The best shape of cluster for the extended Hubbard model on the simple cubic lattice at n = 1/2

Spin-½ electrons move on an infinite three-dimensional lattice. The bond vectors, in the lattice basis, are (1,0,0), (0,1,0), (0,0,1). Each site has six bonds.

  H = Σ_bonds [−t T_ij + V n_i n_j] + Σ_sites U d_i,

with T_ij = Σ_σ (c†_iσ c_jσ + h.c.), n_i = n_i↑ + n_i↓ and d_i = n_i↑ n_i↓. Here t = 1, V = −0.5 and U = 6. There are n = 1/2 electrons per site, and e is the ground-state energy per site.

Which of these clusters of six sites gives the highest lower bound on e? Sites are named by position, so 100 is the site at (1,0,0).
  (a) 001 002 010 101 110 111
  (b) 010 011 012 101 111 121
  (c) 001 010 011 012 021 111
  (d) 001 002 010 011 101 102
  (e) 001 002 010 011 101 111
  (f) 000 001 002 011 101 111
  (g) 000 001 010 011 100 111
  (h) 000 001 010 101 110 111
  (i) 000 001 010 011 100 101

Bounds are rounded outwards (lower ones down, upper ones up), and a tiny safety margin can shift even round values. Gaps come from the printed numbers.

Averaging a ground state over the lattice's symmetries keeps its energy and gives equivalent terms equal means. So if a cluster operator h has the same total coefficient, for each type of term, as one cell of H − μ Σ n_i, then e − 0.5μ = ⟨h⟩, which is at least the lowest level λ of h over all sectors of particle number and Sᶻ. Each bound has its own best μ, and a cluster's means refer to a mixture of the lowest states of h with the right density. A cell has three bonds, so with the sites numbered as listed, equal weights are:
cluster | bonds | shape | weight of a bond | of a site
(a) | 12 14 35 46 56 | path | 3/5 | 1/6
(b) | 12 23 25 45 56 | tree | 3/5 | 1/6
(c) | 13 23 34 35 36 | star | 3/5 | 1/6
(d) | 12 14 15 26 34 56 | 4-ring, two dangling sites | 1/2 | 1/6
(e) | 12 14 15 34 46 56 | 4-ring, two dangling sites | 1/2 | 1/6
(f) | 12 23 24 25 46 56 | 4-ring, two dangling sites | 1/2 | 1/6
(g) | 12 13 15 24 34 46 | 4-ring, two dangling sites | 1/2 | 1/6
(h) | 12 13 24 35 46 56 | 6-ring | 1/2 | 1/6
(i) | 12 13 15 24 26 34 56 | two 4-rings | 3/7 | 1/6

Upper bounds come from trial states. Uncorrelated sites, filled at random so as to minimize just the on-site terms, have energy −0.375. A Hartree–Fock state in a doubled cell (local spins up to 0.08, hardly any net spin) gives e ≤ −1.5194. Separate rods holding 2/3 of the bonds, in matrix-product states of bond dimension 50, give e ≤ −1.3402. A gap is the distance from a lower bound to −1.5194, relative to the energy −0.375 + 1.5194 = 1.1444 gained over the uncorrelated sites.

Each bound is at its best μ. N lists the particle numbers in one optimal mixture, with uncertified probabilities.
cluster | equal weights | optimized weights | gap | N | seconds
(a) | −2.8933 | −2.7448 | 107% | 2 (0.055), 3 (0.891), 4 (0.054) | 0.5
(b) | −3.0142 | −2.6150 | 96% | 3 | 0.3
(c) | −2.8543 | −2.3677 | 74% | 2 (0.67), 5 (0.33) | 0.3
(d) | −2.7479 | −2.6179 | 96% | 2 (0.13), 3 (0.74), 4 (0.13) | 0.6
(e) | −2.6743 | −2.5073 | 86% | 2 (0.35), 3 (0.30), 4 (0.35) | 0.5
(f) | −2.7441 | −2.5017 | 86% | 2 (0.115), 3 (0.769), 4 (0.116) | 0.5
(g) | −2.7423 | −2.5893 | 93% | 2 (0.034), 3 (0.932), 4 (0.034) | 0.4
(h) | −2.5327 | −2.5327 | 89% | 2 (0.50), 4 (0.50) | 0.2
(i) | −2.5147 | −2.4361 | 80% | 2 (0.30), 3 (0.40), 4 (0.30) | 0.4

Cluster (c) is best after optimization, while with equal weights (i) is best. More bonds do not settle it: (i) has 7, against 5 in (c). Reweighting helps (c) most, by 0.4866.

The weights of (a), at μ = −4.36, round to
  h = −0.78(T_12 + T_35)/2 − 1.4(T_14 + T_56)/2 − 0.82 T_46 + 2.09(d_1 + d_5)/2 + 0.44(d_2 + d_3)/2 + 3.47(d_4 + d_6)/2 − 0.63(n_1 n_2 + n_3 n_5)/2 − 0.61(n_1 n_4 + n_5 n_6)/2 − 0.26 n_4 n_6 + 1.67(n_1 + n_5)/2 + 0.67(n_2 + n_3)/2 + 2.02(n_4 + n_6)/2.
With 0, 1, 2, … electrons the lowest levels are about 0.00, −0.33, −0.565, −0.565, −0.565, −0.35, −0.08, 0.46, 1.04, 2.31, 3.69, 6.04, 8.72. The proved minimum gives e ≥ −0.5651 − 4.36 × 0.5 = −2.7451. A separate certificate, not shown, has less rounded coefficients, and its own minimum over all particle numbers gives −2.7448.

The weights of (i), at μ = −2.62, round to
  h = −0.47 T_12 − 2.01(T_13 + T_15 + T_24 + T_26)/4 − 0.52(T_34 + T_56)/2 + 3.36(d_1 + d_2)/2 + 2.64(d_3 + d_4 + d_5 + d_6)/4 − 0.23 n_1 n_2 − 1.01(n_1 n_3 + n_1 n_5 + n_2 n_4 + n_2 n_6)/4 − 0.26(n_3 n_4 + n_5 n_6)/2 + 1.3(n_1 + n_2)/2 + 1.32(n_3 + n_4 + n_5 + n_6)/4.
The levels are about 0.00, −0.59, −1.127, −1.125, −1.126, −1.02, −0.95, −0.34, 0.35, 1.11, 1.94, 3.51, 5.24. The proved minimum gives e ≥ −1.1270 − 2.62 × 0.5 = −2.4370. A separate certificate with less rounded coefficients gives −2.4361.

For (c), at μ = −2.14, h is the sum over rows of the coefficient times the average of the operators.
operators | equal share | mean at equal shares (uncertified) | optimized coefficient, rounded
d_i, total 6:
  d_1, d_2, d_4, d_5, d_6 | 5/6 | 0.02 | 2.42
  d_3 | 1/6 | 0.21 | 3.58
n_i, total 2.14:
  n_1, n_2, n_4, n_5, n_6 | 5/6 | 0.40 | 0.53
  n_3 | 1/6 | 0.99 | 1.61
The terms that leave no choice add −3(T_13 + T_23 + T_34 + T_35 + T_36)/5 − 1.5(n_1 n_3 + n_2 n_3 + n_3 n_4 + n_3 n_5 + n_3 n_6)/5.
The levels are about 0.00, −0.68, −1.298, −1.281, −1.287, −1.298, −1.281, −0.95, −0.63, −0.32, −0.04, 1.46, 4.28. The proved minimum gives e ≥ −1.2979 − 2.14 × 0.5 = −2.3679. A separate certificate with less rounded coefficients gives −2.3677. Equal weights let ⟨n_3⟩ exceed ⟨n_1⟩ by 0.59, and the optimum brings both to about 0.50.

The gap 0.8483 of (c) splits among the terms of H by the difference of their uncertified means:
term | coefficient per site | mean in the bound | in the best trial state | part of the gap
T_ij | −3 | 0.7407 | 0.5103 | 0.691
d_i | 6 | 0.0285 | 0.0558 | 0.164
n_i n_j | −1.5 | 0.2110 | 0.2155 | −0.007

Two shapes can share H, each adding its own λ. Pairing (c) with (a), (b), (d), (e), (f), (g), (h) or (i) gains nothing at this precision.

Result: −2.3677 ≤ e ≤ −1.5194, a gap of 74%. The lower bound comes from the separate certificate for cluster (c).

With U and V set to zero, the optimized bounds become (a) −2.7828, (b) −2.6285, (c) −2.3238, (d) −2.6359, (e) −2.4979, (f) −2.5014, (g) −2.5981, (h) −2.5001 and (i) −2.4073, so the lead is unchanged.